Delsarte–Yudin bounds for 20 particles on the sphere S³ with the attractive–repulsive power law r² − 3r

N = 20 classical particles lie on the unit sphere in ℝ⁴, and r is the chord between two. The energy E sums r² − 3r over all 190 pairs, and E₀ is its minimum. Particles may coincide.

Bounds, including those on the energy's second difference in N, are rounded outwards (lower ones down, upper ones up). Gaps and the slack on the trial come from the printed bounds.

Write r² − 3r as f(t), with t = x·y = 1 − r²/2. The zonal polynomials of S³ are P₁ = t, P₂ = (4t² − 1)/3, P₃ = 2t³ − t, P₄ = (16t⁴ − 12t² + 1)/5, P₅ = (16t⁵ − 16t³ + 3t)/3, … By the addition theorem, each structure factor S_k = 1 + (1/10) Σ_pairs P_k(t) is a sum of squares. For h = Σ c_k P_k,
E = 200 c₀ − 10 h(1) + Σ_pairs (f − h) + 10 Σ_(k≥1) c_k S_k,
so E₀ ≥ 200 c₀ − 10 h(1) if h ≤ f and c₁, c₂, … ≥ 0. Numerically f = −2.07 + 0.328 P₁ + 0.582 P₂ + 0.282 P₃ + 0.170 P₄ + 0.114 P₅ + 0.0821 P₆ + 0.0621 P₇ + 0.0487 P₈ + … No coefficient with 1 ≤ k ≤ 20 is below −10⁻⁵.

Linear programs find h, and interval arithmetic proves h ≤ f. The dual optimum (uncertified) gives a particle w partners at each contact point t, and its first negative S_k shows the least degree worth trying next.
degree | t (w) with w ≥ 0.01 | f(t) | lower bound | next S_k ≤ −0.002 (k ≤ 20) | seconds
1 | −0.053 (19) | −2.248 | −427.1 | S₂ = −5.3 | 0.04
2 | −1 (3.6), 0.167 (15.4) | −2, −2.206 | −411.84 | S₃ = −5.0 | 0.05
3 | −0.558 (8.5), 0.358 (10.5) | −2.18, −2.115 | −407.377 | S₄ = −1.6 | 0.05
4 | −1 (1), −0.408 (9), 0.408 (9) | −2, −2.218, −2.08 | −406.8556 | – | 0.04

The best of 300 descents has, numerically, 2 kinds of site (12 + 8). Its pairs lie at t = −1 (×10), −0.441 (×48), −0.415 (×24), −1/3 (×12), −0.169 (×6), 0.169 (×6), 1/3 (×12), 0.415 (×24), 0.441 (×48), where f = −2.000, −2.211, −2.217, −2.232, −2.249, −2.206, −2.131, −2.075, −2.054 (at the unrounded t). Its S_k start 0, 1.8×10⁻⁵, 0, 0.12, 0, 4.5, 0, 0.61. Its verified energy gives −406.8556 ≤ E₀ ≤ −406.7755. Random positions average −394.13, so the correlation energy (the amount that the upper bound saves) is 12.65. Relative to the correlation energy, the gap is 161% at degree 1, 40% at 2, 4.8% at 3 and 0.63% at 4.

A short certificate is exactly
h = −2.09151 + 0.2726 P₁ + 0.4824 P₂ + 0.1553 P₃ + 0.0369 P₄,
with h ≤ f proved on 15 subintervals. It has h(1) = −1.14431 against f(1) = 0, so E₀ ≥ −406.8589. Its slack on the trial is 0.0834. From unrounded values, the S_k supply 54.1% of that, including S₄ (54.0%). The table shares out the rest, assigning the trial's pairs to the nearest local minimum of f − h.
t | P₁, P₂, P₃, P₄ | f | h | pairs | share of slack
−1 | −1, 1, −1, 1 | −2.00000 | −2.00011 | 10 | 1.3%
−0.408 | −0.408, −0.111, 0.272, −0.111 | −2.21828 | −2.21828 | 90 | 12.1%
0.408 | 0.408, −0.111, −0.272, −0.111 | −2.08035 | −2.08038 | 90 | 32.5%

The same h gives E₀ ≥ −1.045755N² + 0.572155N for every N.
N | lower | upper
18 | −328.526 | −328.390
19 | −366.647 | −366.511
20 | −406.8589 | −406.7755
21 | −449.163 | −449.048
22 | −493.559 | −493.366
With the best bounds for 20, this puts E₀(21) − 2E₀(20) + E₀(19) between −2.26 and −1.84.